Ranking five arrangements of two electrons on charges 1, 1/2 and 1/2 at R = 4 bohr

Two electrons move in the continuum around fixed charges Z = 1, 1/2 and 1/2. In atomic units Ĥ is the sum of h = −∇²/2 − ΣZ/r for each electron and the Coulomb energies among the electrons and among the centres. With R = 4, the shapes are:
(a) X(1), X(2) and X(3) lie on a line in that order, with spacing R, with charges (1, 1/2, 1/2) (C∞v)
(b) X(1), X(2) and X(3) lie on a line in that order, with spacing R, with charges (1/2, 1, 1/2) (D∞h)
(c) X(1) and X(3) are each a distance R from X(2), at an angle of 90°, with charges (1/2, 1, 1/2) (C2v, in the yz plane)
(d) X(1) and X(3) are each a distance R from X(2), at an angle of 120°, with charges (1/2, 1, 1/2) (C2v, in the yz plane)
(e) X(1), X(2) and X(3) form an equilateral triangle of side R, with charges (1, 1/2, 1/2) (C2v, in the yz plane)
How are their lowest singlets and triplets ordered?

Bounds are rounded outwards (lower ones down, upper ones up). Widths come from the printed bounds.

Each shape's own Coulomb energy, and certified bounds on its lowest one-electron levels, are:

shape | centres' energy | lower bounds on the levels of h
(a) | (1/4)/4 + (1/2)/4 + (1/2)/8 = 0.25 | 1σ −0.6933, 2σ −0.4609, 3σ −0.3256
(b) | 2·(1/2)/4 + (1/4)/8 = 0.28125 | 1σg −0.7516, 1σu −0.4307, 2σg −0.3773
(c) | 2·(1/2)/4 + (1/4)/5.657 ≈ 0.294 | 1a₁ −0.7555, 2a₁ −0.4395, 1b₂ −0.4216
(d) | 2·(1/2)/4 + (1/4)/6.928 ≈ 0.286 | 1a₁ −0.7534, 1b₂ −0.4281, 2a₁ −0.4073
(e) | (1/4)/4 + 2·(1/2)/4 = 0.3125 | 1a₁ −0.7589, 2a₁ −0.4901, 1b₂ −0.4066

The electrons' repulsion is positive, so filling those levels gives a lower bound, called bare. Bazley's bound restores part of the repulsion, by the Cauchy–Schwarz inequality 1/r₁₂ ≥ (Q r₁₂ Q)⁻¹ on a set Q of orbital pairs. Correlated Gaussians give the upper bound. If that lies below Bazley's bound ρ on the next level of the same symmetry (or a later one, if several are treated together), their residual, weighted by the inverse kinetic energy, gives a third lower bound (Temple and Lehmann). The lowest singlet has no node and so is totally symmetric, while for other spins the lower bounds are taken over every symmetry and Gaussians are tried in the likeliest. The leading configurations' weights are uncertified. Energies below include the centres' own, unrounded. Each enclosure's width is divided by the difference between the table's highest and lowest upper bounds, and braces group overlapping enclosures.

singlet | lowest found | bare | Bazley | best enclosure | width
(a) | ¹Σ⁺ 1σ 2σ 62% | −1.137 | −0.732 | [−0.7270289, −0.7270025] | 0.069%
(b) | ¹Σg⁺ (1σg)² 67% | −1.222 | −0.762 | [−0.75111804, −0.75111577] | 0.0059%
(c) | ¹A₁ (1a₁)² 64% | −1.217 | −0.769 | [−0.75779793, −0.75779216] | 0.015%
(d) | ¹A₁ (1a₁)² 66% | −1.221 | −0.766 | [−0.75372681, −0.75372176] | 0.013%
(e) | ¹A₁ (1a₁)² 59% | −1.206 | −0.775 | [−0.76528251, −0.76527428] | 0.022%

So (e) < (c) < (d) < (b) < (a), with (e) the lowest of these by at least 0.00747635. Of 10 comparisons with the upper bounds, the bare bounds settle 0, Bazley's 5 and the best 10. Without the centres' energy the order is (e) < (c) < (d) < (b) < (a).

triplet | lowest found | bare | Bazley | best enclosure | width
(a) | ³Σ⁺ 1σ 2σ 81% | −0.905 | −0.713 | [−0.7109631, −0.7109512] | 0.023%
(b) | ³Σu⁺ 1σg 1σu 91% | −0.902 | −0.667 | [−0.66469165, −0.66468752] | 0.0079%
(c) | ³A₁ 1a₁ 2a₁ 91% | −0.901 | −0.667 | [−0.6639176, −0.6639023] | 0.029%
(d) | ³B₂ 1a₁ 1b₂ 91% | −0.896 | −0.662 | [−0.65894101, −0.65893338] | 0.015%
(e) | ³A₁ 1a₁ 2a₁ 93% | −0.937 | −0.697 | [−0.69422806, −0.69422048] | 0.015%

So (a) < (e) < (b) < (c) < (d), with (a) the lowest of these by at least 0.01672314. Of 10 comparisons with the upper bounds, the bare bounds settle 0, Bazley's 9 and the best 10. Without the centres' energy the order is (e) < (a) < (c) < (b) < (d).